Sturmian bounds for Li₂H₅¹⁰⁺ as a piece of the body-centred cubic lattice

Nuclei 1–7, of charges 1, 1, 1, 1, 3, 1, 3, are fixed at (0,0,1), (0,2,1), (1,1,0), (1,1,2), (1,3,2), (2,0,1) and (3,1,2), in units of 0.5/√3. An electron in ℝ³, at distances r₁, …, r₇ from them, has H = −½Δ − 1/r₁ − 1/r₂ − 1/r₃ − 1/r₄ − 3/r₅ − 1/r₆ − 3/r₇ in atomic units. We enclose its ground energy E.

Bounds are rounded outwards (lower ones down, upper ones up), and the ratios Mv/v up for E's lower bound and down for its upper one. Gaps and percentages of −E come from the printed bounds.

The point group Cs makes the sites within {2,6} and {5,7} equivalent. The table gives the distances Rᵢⱼ, the potential of the other charges Zⱼ, and ⟨H⟩ (rounded up) in each nucleus's own 1s orbital. Distances, overlaps and matrices are shown rounded, but used unrounded.
site | to 1 | to 2 | to 3 | to 4 | to 5 | to 6 | to 7 | Σ Zⱼ/Rᵢⱼ | 1s energy
1 | 0 | 0.577 | 0.5 | 0.5 | 0.957 | 0.577 | 0.957 | 13.7 | −8.49
2 | 0.577 | 0 | 0.5 | 0.5 | 0.5 | 0.816 | 0.957 | 16.1 | −8.87
3 | 0.5 | 0.5 | 0 | 0.577 | 0.816 | 0.5 | 0.816 | 15.1 | −8.80
4 | 0.5 | 0.5 | 0.577 | 0 | 0.577 | 0.5 | 0.577 | 18.1 | −9.28
5 | 0.957 | 0.5 | 0.816 | 0.577 | 0 | 0.957 | 0.816 | 10.7 | −14.6
Site 5 gives E ≤ −14.6, and merging all 11 units of charge gives E ≥ −60.5.

In the inner product of −½Δ + k²/2, k/rᵢ = Σₙ Pᵢₙ/n, where Pᵢₙ projects on the n² Sturmians of shell n about site i (hydrogen orbitals, all with exponent k). So H ≥ −k²/2 exactly when K = Σ ZᵢPᵢₙ/n is at most k (Birman–Schwinger). Past shell N, replacing 1/n by 1/(N+1) raises K and gives a lower bound on E, while replacing it by 0 gives an upper bound. As Σₙ Pᵢₙ = 1, either leaves a finite matrix.

For N = 1, K ≤ 5.5 + ½Σ ZᵢPᵢ₁, and that sum's nonzero eigenvalues are those of Mᵢⱼ = S(Rᵢⱼ)Zⱼ, with the overlap S(R) = (1+kR)e^(−kR). For a positive v, the top one lies between the least and greatest (Mv)ᵢ/vᵢ (Collatz–Wielandt). At k = 7.2, S(0.5) = 0.126, S(0.577) = 0.081, S(0.816) = 0.019 and S(0.957) = 0.0080. Here are M, with its columns summed over equivalent sites, and a v:
M | 1 | 2,6 | 3 | 4 | 5,7 | v | Mv/v
1 | 1 | 0.161 | 0.126 | 0.126 | 0.048 | 1 | 1.461
2 | 0.081 | 1.019 | 0.126 | 0.126 | 0.401 | 1 | 1.753
3 | 0.126 | 0.251 | 1 | 0.081 | 0.115 | 1 | 1.574
4 | 0.126 | 0.251 | 0.081 | 1 | 0.484 | 1 | 1.943
5 | 0.008 | 0.134 | 0.019 | 0.081 | 3.058 | 1 | 3.300
So K ≤ 5.5 + 3.300/2 ≤ 7.2, and E ≥ −25.92.
For the upper bound, K ≥ Σ ZᵢPᵢ₁. At k = 4.1, S(0.5) = 0.393, S(0.577) = 0.316, S(0.816) = 0.153 and S(0.957) = 0.097. Here are M, with its columns summed over equivalent sites, and a v:
M | 1 | 2,6 | 3 | 4 | 5,7 | v | Mv/v
1 | 1 | 0.631 | 0.393 | 0.393 | 0.583 | 3 | 4.721
2 | 0.316 | 1.153 | 0.393 | 0.393 | 1.470 | 5 | 4.184
3 | 0.393 | 0.785 | 1 | 0.316 | 0.917 | 4 | 4.354
4 | 0.393 | 0.785 | 0.316 | 1 | 1.894 | 6 | 4.270
5 | 0.097 | 0.490 | 0.153 | 0.316 | 3.459 | 7 | 4.208
So K reaches 4.184 ≥ 4.1, and E ≤ −8.405.

More shells, with k tuned, give these bounds in interval arithmetic. Only functions invariant under Cs are needed, as the ground state is positive.
N | functions | tail 11/(N+1) | lower | upper | gap/(−E) | time
1 | 5 | 11/2 | −25.0 | −8.6 | 96% | 20 ms
2 | 22 | 11/3 | −18.5 | −13.3 | 30% | 20 ms
3 | 58 | 11/4 | −17.5 | −16.2 | 7.6% | 20 ms
4 | 120 | 11/5 | −17.29 | −16.89 | 2.3% | 30 ms
6 | 350 | 11/7 | −17.20 | −17.07 | 0.76% | 90 ms
8 | 768 | 11/9 | −17.170 | −17.111 | 0.34% | 0.5 s
11 | 1870 | 11/12 | −17.158 | −17.132 | 0.15% | 3.9 s
From N = 6 to 11 the gap falls like N^−2.7. The upper bound passes site 5's −14.6 by N = 3. An uncertified Ritz calculation in 355 Gaussians gives −17.147.

A cut only misprices the weight beyond it. Here, uncertified, are the N = 11 trial state's weights ⟨Pᵢₙ⟩ in percent, the Gaussians' ⟨1/rᵢ⟩ = −∂E/∂Zᵢ, and the same derivative of the N = 2 lower bound.
site | n=1 | 2 | 3 | 4 | 5 | n>5 | ⟨1/rᵢ⟩ | at N=2
1 | 6.4 | 26.0 | 38.3 | 19.8 | 3.7 | 5.8 | 1.46 | 1.74
2 | 16.3 | 39.3 | 29.5 | 8.3 | 2.7 | 3.9 | 1.85 | 2.08
3 | 11.6 | 35.6 | 36.3 | 10.4 | 1.9 | 4.2 | 1.70 | 1.87
4 | 33.5 | 47.2 | 14.0 | 2.1 | 1.3 | 1.9 | 2.38 | 2.39
5 | 29.5 | 32.0 | 25.7 | 8.9 | 1.5 | 2.4 | 2.17 | 3.01
So ⟨−½Δ⟩ ≈ −17.15 + 1.46 + 2×1.85 + 1.70 + 2.38 + 6×2.17 ≈ 5.1. Cutting only some sites from 8 shells to 2 drops the lower bound from −17.17 to −17.59 for {5,7} (2.5% of −E), −17.34 for {2,6} (0.99%), −17.32 for {1} (0.88%), −17.26 for {3} (0.53%) and −17.21 for {4} (0.23%).

Changing the charge of {2,6}, at N = 8:
charge | E
0.25 | [−14.492, −14.430]
0.5 | [−15.363, −15.302]
0.75 | [−16.255, −16.195]
1 | [−17.170, −17.111]
1.25 | [−18.109, −18.051]
1.5 | [−19.072, −19.015]
E is concave in it, with slope −2⟨1/r₂⟩. So the chords from 1 to 0.5 and 1.5 prove 1.7 ≤ ⟨1/r₂⟩ ≤ 1.97.